Which solvable potential comes closest to an ion with a frozen exponential core?

In the continuum in three dimensions, H = −½∇² + V(r) in atomic units, with V(r) = −6/r − 2(1/r + 1)e^(−2r). With n radial nodes, bound the levels (n = 0, ℓ = 0), (n = 0, ℓ = 1), (n = 1, ℓ = 0) and (n = 1, ℓ = 1) by pointwise comparison with solvable potentials. Errors, in brackets, are relative to the binding energy.

Bounds are rounded outwards (lower ones down, upper ones up). Errors and the gap come from the printed numbers.

Let U be V plus the centrifugal term. If U − W ≥ c everywhere, min–max puts each level above c plus W's level, and U − W ≤ c puts it below. Each c is proved in interval arithmetic, for rounded parameters. Only some of the forms tried are listed. On each side the last is the best, leaving aside any that barely improves on a simpler one. Errors are measured from the middle of the node count's interval.

For n = 0, ℓ = 0, U = −6/r − 2(1/r + 1)e^(−2r), and a validated node count gives −30.0468 < E < −30.0467.
- The Coulomb form, W = ½[s(s − 1)/r² − b/r], has the level ½[−b²/(2n + 2s)²]. With s = 1 and b = 16: W = −8/r and U − W ≥ 0, tightest at r = ∞. Adding ½[−(16/2)²] ≈ −32.00 gives E ≥ −32.0 (6.5%).
- Kratzer, with s = 0.99 and b = 15.6: W = −0.00495/r² − 7.8/r and U − W ≥ −0.03, tightest at r ≈ 0.050 and ∞. Adding ½[−(15.6/1.98)²] ≈ −31.04 gives E ≥ −31.1 (3.5%).
- The Eckart form, W = ½[s(s − 1)α²/sinh²(αr) − bα coth(αr)], has the level ½[−b²/(2n + 2s)² − α²(n + s)²] if b > 2α(n + s)². With α = 0.49, s = 1 and b = 16: W = −3.92 coth(0.49r) and U − W ≥ 2, tightest at r = 0. Adding ½[−(16/2)² − 0.49²] ≈ −32.1201 gives E ≥ −30.121 (0.25%).
- Coulomb, with s = 1 and b = 16: W = −8/r and U − W ≤ 2, tightest at r = 0. Adding ½[−(16/2)²] ≈ −32.0000 gives E ≤ −30.000 (0.16%).
- Eckart, with α = 0.25, s = 1 and b = 16: W = −2 coth(0.25r) and U − W ≤ 2.0056, tightest at r ≈ 0.069. Adding ½[−(16/2)² − 0.25²] ≈ −32.0313 gives E ≤ −30.025 (0.072%).
- From above, the search found no gain from moving s away from 1 in the Coulomb form.
The gap is 0.32%. This is how far the two best curves lie from U:
r | 0.035 | 0.083 | 0.17 | 0.3 | 0.47
probability inside r | 2% | 15% | 51% | 86% | 98%
Eckart, below | 0.021 | 0.045 | 0.076 | 0.102 | 0.112
Eckart, above | 0.001 | 0.0002 | 0.010 | 0.045 | 0.116

For n = 0, ℓ = 1, U = −6/r − 2(1/r + 1)e^(−2r) + 1/r², and a validated node count gives −6.3001 < E < −6.3000.
- Kratzer, with s = 1.84 and b = 13.4: W = 0.7728/r² − 6.7/r and U − W ≥ 0, tightest at r ≈ 0.37 and ∞. Adding ½[−(13.4/3.68)²] ≈ −6.630 gives E ≥ −6.63 (5.2%).
- Eckart, with α = 0.52, s = 1.99 and b = 15.9: W = 0.26635752/sinh²(0.52r) − 4.134 coth(0.52r) and U − W ≥ 2.1961, tightest at r ≈ 0.45. Adding ½[−(15.9/3.98)² − 1.0348²] ≈ −8.5153 gives E ≥ −6.320 (0.32%).
- Coulomb, with s = 2 and b = 15.7: W = 1/r² − 7.85/r and U − W ≤ 1.4931, tightest at r ≈ 0.49. Adding ½[−(15.7/4)²] ≈ −7.7028 gives E ≤ −6.209 (1.4%).
- Eckart, with α = 0.21, s = 2 and b = 15.8: W = 0.0441/sinh²(0.21r) − 1.659 coth(0.21r) and U − W ≤ 1.6691, tightest at r ≈ 0.45. Adding ½[−(15.8/4)² − 0.42²] ≈ −7.8895 gives E ≤ −6.220 (1.3%).

For n = 1, ℓ = 0, U = −6/r − 2(1/r + 1)e^(−2r), and a validated node count gives −6.3824 < E < −6.3823.
- Coulomb, with s = 1 and b = 16: W = −8/r and U − W ≥ 0, tightest at r = ∞. Adding ½[−(16/4)²] ≈ −8.000 gives E ≥ −8.00 (25%).
- Kratzer, with s = 0.94 and b = 15.1: W = −0.0282/r² − 7.55/r and U − W ≥ 0, tightest at r = ∞. Adding ½[−(15.1/3.88)²] ≈ −7.573 gives E ≥ −7.58 (19%).
- Eckart, with α = 0.52, s = 1 and b = 16.1: W = −4.186 coth(0.52r) and U − W ≥ 2.2213, tightest at r ≈ 1.0. Adding ½[−(16.1/4)² − 1.04²] ≈ −8.6411 gives E ≥ −6.420 (0.59%).
- Coulomb, with s = 1 and b = 15.7: W = −7.85/r and U − W ≤ 1.494, tightest at r ≈ 0.49. Adding ½[−(15.7/4)²] ≈ −7.703 gives E ≤ −6.20 (2.9%).
- Eckart, with α = 0.2, s = 1 and b = 15.8: W = −1.58 coth(0.2r) and U − W ≤ 1.65, tightest at r ≈ 0.44. Adding ½[−(15.8/4)² − 0.4²] ≈ −7.881 gives E ≤ −6.23 (2.4%).

For n = 1, ℓ = 1, U = −6/r − 2(1/r + 1)e^(−2r) + 1/r², and a validated node count gives −2.4124 < E < −2.4123.
- Kratzer, with s = 1.72 and b = 12.7: W = 0.6192/r² − 6.35/r and U − W ≥ 0, tightest at r ≈ 0.52 and ∞. Adding ½[−(12.7/5.44)²] ≈ −2.725 gives E ≥ −2.73 (13%).
- Eckart, with α = 0.4, s = 1.98 and b = 15.6: W = 0.155232/sinh²(0.4r) − 3.12 coth(0.4r) and U − W ≥ 1.6949, tightest at r ≈ 1.8. Adding ½[−(15.6/5.96)² − 1.192²] ≈ −4.1360 gives E ≥ −2.442 (1.2%).
- The oscillator form, W = ½[s(s − 1)/r² + b²r²], has the level ½[b(4n + 2s + 1)]. With s = 2 and b = 0.406: W = 1/r² + 0.082418r² and U − W ≤ −2.719, tightest at r ≈ 3.3. Adding ½[0.406·9] ≈ 1.827 gives E ≤ −0.89 (63%).
- Coulomb, with s = 2 and b = 14.1: W = 1/r² − 7.05/r and U − W ≤ 0.545, tightest at r ≈ 1.3. Adding ½[−(14.1/6)²] ≈ −2.761 gives E ≤ −2.21 (8.4%).

By these comparisons, the step from (n = 1, ℓ = 0) up to (n = 0, ℓ = 1) is between −0.09 and 0.20, which leaves their order open.